Barta's bound for the XXZ model on a polyhedron of 6 triangles and 6 pentagons

For 14 spins 1/2, H = Σ (−SᵢˣSⱼˣ − SᵢʸSⱼʸ + 2 SᵢᶻSⱼᶻ) over 24 bonds: the path 1–2–…–14, 1–7, 1–9, 2–5, 3–5, 3–10, 4–14, 6–13, 7–9, 8–12, 11–13, 11–14. Bound the lowest energy E with total Sᶻ = 0, and the step from E to the lowest energy with Sᶻ = 1.

Bounds are rounded outwards (lower ones down, upper ones up) unless marked “about”, and the stars' minima are rounded down. Errors and the step's range come from the printed bounds.

Every exchange element is −1/2, though the graph has odd loops, so E ≥ min Hψ/ψ for any ψ > 0 on the 3432 configurations with 7 spins down. If a counts antiparallel bonds, ψ = 1 has Hψ/ψ = 12 − 1.5a. As a is at most 18 and averages 24×2×7×7/(14×13) = 168/13, −15 ≤ E ≤ −7.384.

Take ψ = tᵃ with t = 1.43. Exchanging an antiparallel bond's spins adds −½t^(the change in a) to the diagonal energy. The worst configuration at each a:
a | configurations | down spins of the worst | Hψ/ψ
18 | 40 | {1,3,4,6,9,11,12} | −6 − ½(3 + 6t⁻¹ + 3t⁻² + 6t⁻³) ≥ −11.358
17 | 144 | {1,4,5,6,8,10,11} | −5 − ½(2t + 3 + 6t⁻¹ + 2t⁻² + 4t⁻³) ≥ −11.201
16 | 240 | {1,3,4,6,7,11,12} | −4 − ½(t² + 2t + 3 + 8t⁻¹ + 2t⁻²) ≥ −11.239
15 | 364 | {1,2,4,6,7,11,12} | −3 − ½(t³ + t² + 3t + 1 + 6t⁻¹ + 2t⁻² + t⁻³) ≥ −10.888
14 | 624 | {4…8,10,11} | −2 − ½(3t³ + 5 + 6t⁻¹) ≥ −10.985
13 | 708 | {3…8,11} | −1 − ½(3t³ + 2t² + 3t + 1 + t⁻² + 3t⁻³) ≥ −10.834
12 | 472 | {2,3,5,6,8,10,11} | −½(t⁴ + 3t³ + 3t + 1 + 3t⁻¹ + t⁻²) ≥ −10.416
11 | 324 | {1,2,3,8,10,11,12} | 1 − ½(4t³ + 2t² + 3t + 2t⁻¹) ≥ −9.738
10 | 252 | {3…8,12} | 2 − ½(t⁴ + 6t³ + t² + 2t) ≥ −11.316
9 | 132 | {3…7,9,10} | 3 − ½(2t⁵ + t⁴ + 2t³ + 4t) ≥ −10.855
8 | 96 | {2…8} | 4 − ½(2t⁵ + t⁴ + 3t² + 2t) ≥ −8.568
7 | 24 | {1,2,3,5,6,7,9} | 5 − ½(t⁵ + 2t³ + 4t) ≥ −3.775
6 | 12 | {1…7} | 6 − ½(2t⁵ + t⁴ + 2t³ + t²) ≥ −6.018
So E ≥ −11.358. Raising t worsens the row a = 10, and lowering it a = 18. Numerically, those values of a hold 0.11% and 22% of the true state's weight.

For comparison, a star of d bonds with Sᶻ = m has its lowest level at −Δ/4 − ½√((d+1)²/4 + (Δ² − 1)m²) if |m| ≤ (d − 1)/2, where Δ = 2 is the zz coupling. Its polarized states, at Δd/4, lie higher. H is half the sum of the stars of 3 and 4 bonds around every site, with the minima −0.5 − ½√(2² + 3×1²) and −0.5 − ½√(2.5² + 3×1.5²), so E ≥ ½(−8×1.823 − 6×2.303) = −14.201.

The eigenvector certifies −10.46956 ≤ E ≤ −10.46955. Barta's and Rayleigh's bounds, each optimized, with parameters counted after symmetry and errors relative to that upper end:
  tᵃ (1 parameter): −11.352 (8.4%) and −10.379 (0.86%)
  a factor per bond (4 parameters): −11.203 (7.0%) and −10.390 (0.76%)
  + pairs at distance 2 (9 parameters): −11.049 (5.5%) and −10.442 (0.26%)
  + all pairs (11 parameters): −10.983 (4.9%) and −10.451 (0.18%)
Rayleigh's best t is about 1.580, and at its unrounded value Barta's bound is about −17.1.

With 6 spins down, such functions give [−10.697, −9.995]. So by them alone the step lies between −10.697 + 10.451 = −0.246 and −9.995 + 10.983 = 0.988, which doesn't even show its sign. That sector's eigenvector certifies [−10.04358, −10.04357], and the two eigenvectors narrow the difference to [0.42597, 0.42599].